Ground-state bootstrap of two coupled Kerr oscillators with one-photon driving

Bosonic modes a and b have, with no cut-off on the number of quanta,
  H = a†²a² + 2b†²b² + b†b − (b† + b) − (a†b + b†a).
Bound its lowest eigenvalue E₀ on both sides.

Bounds, including derived ones, are rounded outwards (lower ones down, upper ones up). Widths and growth factors come from the printed numbers, and keep two significant digits.

Means are taken in a ground state, averaged over complex conjugation, so they are real. The equations of motion are
  [a, H] = 2a†a² − b
  [b, H] = 4b†b² − a + b − 1
Stationarity, ⟨[O, H]⟩ = 0, gives
  O = a: 2⟨a†a²⟩ − ⟨b⟩ = 0
  O = b: 4⟨b†b²⟩ − ⟨a⟩ + ⟨b⟩ − 1 = 0
  O = a²: 4⟨a†a³⟩ + 2⟨a²⟩ − 2⟨ab⟩ = 0
  O = a†b: −2⟨a†b†a²⟩ + 4⟨b†²ab⟩ − ⟨a†a⟩ + ⟨b†a⟩ + ⟨b†b⟩ − ⟨a⟩ = 0
  O = ab: 2⟨a†a²b⟩ + 4⟨b†ab²⟩ − ⟨a²⟩ + ⟨ab⟩ − ⟨b²⟩ − ⟨a⟩ = 0
No operator lowers the ground energy, so ⟨O†[H, O]⟩ ≥ 0:
  O = a: −2⟨a†²a²⟩ + ⟨b†a⟩ ≥ 0
  O = a†: 2⟨a†²a²⟩ + 4⟨a†a⟩ − ⟨b†a⟩ ≥ 0
  O = b: −4⟨b†²b²⟩ + ⟨b†a⟩ − ⟨b†b⟩ + ⟨b⟩ ≥ 0
  O = b†: 4⟨b†²b²⟩ − ⟨b†a⟩ + 9⟨b†b⟩ − ⟨b⟩ + 1 ≥ 0
  O = a†a: ⟨b†a⟩ ≥ 0
  O = a†b: 2⟨a†²b†a²b⟩ − 4⟨a†b†²ab²⟩ + ⟨a†b†a²⟩ + 3⟨a†b†ab⟩ − ⟨b†²ab⟩ − 4⟨b†²b²⟩ + ⟨a†ab⟩ + ⟨b†a⟩ − ⟨b†b⟩ + ⟨b⟩ ≥ 0

For a short certificate, H equals −1.9 + v†Gv, where the positive pivots of G's Gaussian elimination show that it is a sum of squares:
  v = (b², b†b, a†a, b, a, b†, a†, 1), G = [1.23, 0, 0, −0.435, 0, 0, 0, 0.039; 0, 0.77, 0, 0.639, −0.151, −0.204, 0.151, −0.809; 0, 0, 1, −0.115, 0.234, 0.115, −0.234, −0.868; −0.435, 0.639, −0.115, 1.7596, −0.917, −0.039, 0.036, −0.871; 0, −0.151, 0.234, −0.917, 0.6375, −0.036, 0, 0.159; 0, −0.204, 0.115, −0.039, −0.036, 0.0884, −0.083, 0.075; 0, 0.151, −0.234, 0.036, 0, −0.083, 0.0985, 0.075; 0.039, −0.809, −0.868, −0.871, 0.159, 0.075, 0.075, 1.7131], pivots ≈ 1.2, 0.77, 1.0, 1.1, 0.0025, 0.0017, 0.0011, 0.029
So E₀ ≥ −1.9.

By themselves, squares O†O with O above degree 2 add nothing, since their leading terms can't cancel. They count in the rows that impose both ⟨O†O⟩ ≥ 0 and ⟨O†[H, O]⟩ ≥ 0. The table has the least and greatest ⟨H⟩ that the constraints allow, for all O up to a degree, from exactly checked semidefinite duals. The width between them is relative to 0.439, the best upper bound's gain over the best coherent state, whose energy is about −1.191.

constraints | free moments | lower | upper | width | seconds
squares only | 37 | −1.6371 | none | — | 0.06
both, degree 2 | 51 | −1.6371 | −1.151 | 1.1 | 0.1
both, degree 3 | 120 | −1.629567875 | −1.62956737 | 1.2×10⁻⁶ | 2

A trial state with 30 oscillator states a mode gives E₀ ≤ −1.629567863. With constraints left out at degree 3, each bound's distance from the opposite end of the best interval, [−1.629567875, −1.629567863], grows by the factor in brackets:

restriction | lower | upper
O above degree 2 only annihilates | −1.6311 (×1.3×10⁵) | −1.615 (×29000)
O above degree 2 has at most one creation operator | −1.629592 (×2000) | −1.6283 (×2500)
no O above degree 2 mixes modes | −1.6315 (×1.6×10⁵) | −1.614 (×31000)
⟨O†[H, O]⟩ ≥ 0 only to degree 2, stationarity kept | −1.629567917 (×4.5) | −1.62885 (×1400)
⟨O†O⟩ only to degree 2 | −1.6316 (×1.7×10⁵) | −1.6235 (×12000)

With ⟨H⟩ at most the trial state's energy, the constraints bound other means, beside uncertified values.

mean of | certified at degree 3 | an optimum with squares only
a†a | [0.80692, 0.80693] | 0.81
b†b | [0.59357, 0.59358] | 0.60
a†²a² | [0.16726, 0.16728] | 0.16
a† + a | [1.45571, 1.45572] | 1.44
a†² + a² | [0.48931, 0.48933] | 0.48
a†b + b†a | [1.25087, 1.25088] | 1.27
a†b† + ab | [0.76372, 0.76373] | 0.74
a†b†ab | [0.36869, 0.36870] | 0.38

The best coherent state, rounded to a = 0.7 and b = 0.6, gives E₀ ≤ −1.180. On the Fock states |0, 0⟩, |0, 1⟩, |1, 0⟩, |1, 1⟩, |2, 0⟩,
  H = [0, −1, 0, 0, 0; −1, 1, −1, 0, 0; 0, −1, 0, −1, 0; 0, 0, −1, 1, −√2; 0, 0, 0, −√2, 2],
and the vector (0.53, 0.67, 1, 0.6, 0.26) gives E₀ ≤ −1.27. The ratio ⟨a†²a²⟩/⟨a†a⟩² is in [0.2568, 0.2570], so the number distribution is narrower than Poisson's. The variance of a + a† is in [0.9840, 0.9841], below the vacuum's 1. The covariance of a†a and b†b is negative, in [−0.11029, −0.11026].